Seven particles with a power-law potential: the lowest level of each permutation symmetry

Seven particles of equal mass move in the three-dimensional continuum at zero total momentum, with H = Σpᵢ²/2m + Σv(rᵢⱼ) over 21 pairs and v(r) = r⁴. Units are ħ = m = 1. Functions of their positions are sorted by Young diagrams, from the symmetric [7] to the antisymmetric [1,1,1,1,1,1,1]. Bound the bottom E of the spectrum for each diagram. Which orderings follow?

Bounds and ranges are rounded outwards (lower ends down, upper ends up). Gaps come from the printed numbers.

Pairs. At zero total momentum H is the sum over pairs of ap² + v with a = 2/7 (Hall–Post), so an even pair is above that operator's lowest even level, and an odd pair above its lowest odd one. These are at least 1.648 and 3.083. On average, even pairs outnumber odd ones by the diagram's content, Σ(column − row).
Stars. H is also half the sum, over each choice of a central particle, of the others moving independently around it in ap² + v with a = 1/6 (Lévy-Leblond). They must fill its levels as if each column of the diagram were one kind of fermion. Let Fₙ be the sum of the lowest n states; labels such as 1p count the levels within a partial wave. A column of length n then contributes [(7 − n)Fₙ + nFₙ₋₁]/2. The lowest states are at or above 1.150 (1s), 2.152 (1p ×3) and 3.283 (1d ×5).
diagram | content | even, odd pairs | pairs: E ≥
[7] | 21 | 21, 0 | 34.60
[6,1] | 14 | 17.5, 3.5 | 39.63
[5,2] | 9 | 15, 6 | 43.21
[5,1,1] | 7 | 14, 7 | 44.65
[4,3] | 6 | 13.5, 7.5 | 45.37
[4,2,1] | 3 | 12, 9 | 47.52
[4,1,1,1] | 0 | 10.5, 10.5 | 49.67
[3,3,1] | 1 | 11, 10 | 48.95
[3,2,2] | −1 | 10, 11 | 50.39
[3,2,1,1] | −3 | 9, 12 | 51.82
[3,1,1,1,1] | −7 | 7, 14 | 54.69
[2,2,2,1] | −6 | 7.5, 13.5 | 53.98
[2,2,1,1,1] | −9 | 6, 15 | 56.13
[2,1,1,1,1,1] | −14 | 3.5, 17.5 | 59.72
[1,1,1,1,1,1,1] | −21 | 0, 21 | 64.74
Stars beat pairs for none of these; for [1,1,1,1,1,1,1] they give 3.5 F₆ ≥ 49.60.

Upper bounds come from one determinant for each column, a product that has exactly that symmetry because the columns fill nested sets of oscillator orbitals, the lowest being exp(−r²/2s), filled in the order x, y, z, xx, xy, xz, yy, …. With Q quanta, their internal kinetic energy is (Q + 9)/2s, and their potential energy is a sum of Talmi integrals Iₖ, the means of v in the densities r²ᵏ exp(−r²/2s). As v is convex in r², any tangent α + λr² lies below it, and that solvable problem bounds E from the same side (envelope theory). The gap to the best lower bound is relative to the trial state's kinetic energy.
diagram | Q | ⟨V⟩ | s | E ≤ | envelope: E ≥ | gap
[7] | 0 | 21I₀ | 0.193 | 35.05 | 29.56 | 1.9%
[6,1] | 1 | (35/2)I₀ + (7/2)I₁ | 0.187 | 40.21 | 34.02 | 2.2%
[5,2] | 2 | (59/4)I₀ + (11/2)I₁ + (3/4)I₂ | 0.181 | 45.49 | 38.63 | 7.5%
[5,1,1] | 2 | 14I₀ + 7I₁ | 0.182 | 45.30 | 38.63 | 2.2%
[4,3] | 3 | (51/4)I₀ + 6I₁ + (9/4)I₂ | 0.177 | 50.91 | 43.38 | 16%
[4,2,1] | 3 | (23/2)I₀ + (17/2)I₁ + I₂ | 0.178 | 50.60 | 43.38 | 9.1%
[4,1,1,1] | 3 | (21/2)I₀ + (21/2)I₁ | 0.179 | 50.35 | 43.38 | 2.0%
[3,3,1] | 4 | (39/4)I₀ + (17/2)I₁ + (11/4)I₂ | 0.174 | 56.04 | 48.26 | 19%
[3,2,2] | 4 | 9I₀ + 10I₁ + 2I₂ | 0.175 | 55.86 | 48.26 | 15%
[3,2,1,1] | 4 | (33/4)I₀ + (23/2)I₁ + (5/4)I₂ | 0.175 | 55.68 | 48.26 | 10%
[3,1,1,1,1] | 5 | (27/4)I₀ + (109/8)I₁ − 2I₂ + (21/8)I₃ | 0.17 | 61.76 | 53.28 | 17%
[2,2,2,1] | 5 | 6I₀ + (25/2)I₁ + (5/2)I₂ | 0.172 | 60.97 | 53.28 | 17%
[2,2,1,1,1] | 6 | (81/16)I₀ + (231/16)I₁ − (33/16)I₂ + (57/16)I₃ | 0.167 | 67.34 | 58.41 | 20%
[2,1,1,1,1,1] | 7 | (25/8)I₀ + (67/4)I₁ − (35/8)I₂ + (11/2)I₃ | 0.164 | 73.05 | 63.66 | 19%
[1,1,1,1,1,1,1] | 9 | (157/8)I₁ − (31/4)I₂ + (73/8)I₃ | 0.16 | 84.47 | 74.48 | 18%

What follows. The bounds order 82 of the 105 pairs of diagrams, through chains of these steps: [7] is below [6,1]; [6,1] is below [5,2] and [5,1,1]; [5,2] is below [4,2,1], [4,1,1,1] and [3,3,1]; [5,1,1] is below [4,3], [4,2,1], [4,1,1,1] and [3,3,1]; [4,3] and [4,2,1] are below [3,2,1,1], [3,1,1,1,1] and [2,2,2,1]; [4,1,1,1] is below [3,2,2], [3,2,1,1], [3,1,1,1,1] and [2,2,2,1]; and more. Among them are [5,1,1] < [4,3] and [4,1,1,1] < [3,2,2], where neither diagram comes from the other by moving boxes downwards. The step from [7] to [6,1] costs between 4.5 and 5.7.